A copper complex with 9 nuclei, in a field

An electron spin 1/2 has H = 100 Sᶻ + Σ A S·I (model values, MHz) with 4 × ¹⁴N (I = 1, A = 20), 2 × ¹H (I = 1/2, A = 10), 2 × ¹H (I = 1/2, A = 2) and 1 × ⁶³Cu (I = 3/2, A = −24). Bound the lowest energy E at M = Sᶻ + Σ Iᶻ = −3, 0 and 6.

Bounds are rounded outwards (lower ones down, upper ones up), and the pieces' minima and the coefficients in Hψ/ψ are rounded down. Gains and percentages come from the printed bounds.

A star of bonds has no sign problem, so by Perron–Frobenius each group's total spin K is maximal in the lowest state, K = (4, 1, 1, 3/2). Give each a piece A S·K + βSᶻ − μm, with m = Sᶻ + Kᶻ. These sum to H − μM if Σβ = 100 + 3μ, and then E ≥ μM + the sum of their minima. Their lower Breit–Rabi levels are −A/4 − μm − ½√(A²(K+½)² + 2Aβm + β²), or AK/2 ± β/2 − μm in the stretched states m = ±(K+½). With μ = 0, β = (65, 29, 6, 0) gives E ≥ −78.187 − 20.912 − 4.275 − 18.000 = −121.374 at every M.

Barta's bound is E ≥ min Hψ/ψ for any ψ > 0, with the off-diagonal elements made negative. View a group as 2K qubits with n up, and take ψ = Π zⁿ. To the diagonal energy, flip-flops add −Σ|A|z(2K − n)/2 with the electron up, and −Σ|A|n/(2z) with it down.

M = −3. The basis state Sᶻ = −1/2, Kᶻ = (1, −1, −1, −3/2) gives E ≤ −(100 + 20×1 − 10×1 − 2×1 + 24×3/2)/2 = −72. With μ = −8 the minima are:
  A = 20, β = 89.1, at m = −3/2: −5 − 12 − ½√(90² − 5346 + 89.1²) ≥ −68.704
  A = 10, β = 15, at m = −1/2: −2.5 − 4 − ½√(15² − 150 + 15²) ≥ −15.161
  A = 2, β = −5.7, at m = −3/2 (stretched): 1 + 2.85 − 12 ≥ −8.150
  A = −24, β = −22.4, at m = −2 (stretched): −18 + 11.2 − 16 ≥ −22.800
So E ≥ −68.704 − 15.161 − 8.150 − 22.800 + 24 = −90.815. With z = (1.2, 0.38, 0.058, 1), Hψ/ψ is at least:
  electron up, Σn = 4: −113.916 + 22n₁ + 6.9n₂ + 1.058n₃, least at (0, 0, 1, 3): −112.858
  electron down, Σn = 5: −22 − 18.334n₁ − 18.158n₂ − 18.242n₃, least at (5, 0, 0, 0): −113.67
So E ≥ −113.67 by Barta. Diagonalizing 58 states certifies [−88.7713, −88.7712], with ⟨Kᶻ⟩ ≈ (0.50, −0.78, −1.00, −1.35).

M = 0. The basis state Sᶻ = −1/2, Kᶻ = (4, −1, −1, −3/2) gives E ≤ −(100 + 20×4 − 10×1 − 2×1 + 24×3/2)/2 = −102. With μ = −5 the minima are:
  A = 20, β = 74.4, at m = 5/2: −5 + 12.5 − ½√(90² + 7440 + 74.4²) ≥ −65.087
  A = 10, β = 28.7, at m = −1/2: −2.5 − 2.5 − ½√(15² − 287 + 28.7²) ≥ −18.800
  A = 2, β = −2.5, at m = −3/2 (stretched): 1 + 1.25 − 7.5 ≥ −5.250
  A = −24, β = −15.6, at m = −1: 6 − 5 − ½√(48² − 748.8 + 15.6²) ≥ −20.205
So E ≥ −65.087 − 18.800 − 5.250 − 20.205 = −109.342. With z = (1.8, 1, 1, 1), Hψ/ψ is at least:
  electron up, Σn = 7: −170 + 28n₁ + 10n₂ + 2n₃, least at (0, 2, 2, 3): −146
  electron down, Σn = 8: −22 − 15.556n₁ − 10n₂ − 2n₃, least at (8, 0, 0, 0): −146.448
So E ≥ −146.448 by Barta. Diagonalizing 72 states certifies [−107.505, −107.504], with ⟨Kᶻ⟩ ≈ (3.42, −0.53, −1.00, −1.44).

M = 6. The basis state Sᶻ = −1/2, Kᶻ = (4, 1, 1, 1/2) gives E ≤ −(100 + 20×4 + 10×1 + 2×1 − 24×1/2)/2 = −90. With μ = 11.9 the minima are:
  A = 20, β = 23, at m = 7/2: −5 − 41.65 − ½√(90² + 3220 + 23²) ≥ −101.077
  A = 10, β = 18, at m = 1/2: −2.5 − 5.95 − ½√(15² + 180 + 18²) ≥ −21.950
  A = 2, β = 9.7, at m = 3/2 (stretched): 1 + 4.85 − 17.85 ≥ −12.000
  A = −24, β = 85, at m = 1: 6 − 11.9 − ½√(48² − 4080 + 85²) ≥ −42.809
So E ≥ −101.077 − 21.950 − 12.000 − 42.809 + 71.4 = −106.436. With z = (8.07, 17.1, 89.7, 8.56), Hψ/ψ is at least:
  electron up, Σn = 13: −1282.16 + 90.7n₁ + 90.5n₂ + 90.7n₃ + 90.72n₄, least at (8, 2, 2, 1): −103.44
  electron down, Σn = 14: −22 − 11.24n₁ − 5.293n₂ − 1.012n₃ + 10.598n₄, least at (8, 2, 2, 2): −103.334
So E ≥ −103.44 by Barta. Diagonalizing 14 states certifies [−98.2935, −98.2934], with ⟨Kᶻ⟩ ≈ (3.94, 0.99, 1.00, 0.52).

Each bound's distance from the upper end of E's enclosure, relative to that end's gain below the basis state. The last two bounds optimize a log ψ that is quadratic in the n's:
M | gain | pieces | Barta | quadratic, lower | quadratic, upper
−3 | 16.7712 | 12% | 148% | −88.796 (0.15%) | −88.7708 (<0.01%)
0 | 5.504 | 33% | 708% | −108.30 (14%) | −107.474 (0.55%)
6 | 8.2934 | 98.2% | 62% | −98.2935 (<0.01%) | −98.2934 (<0.01%)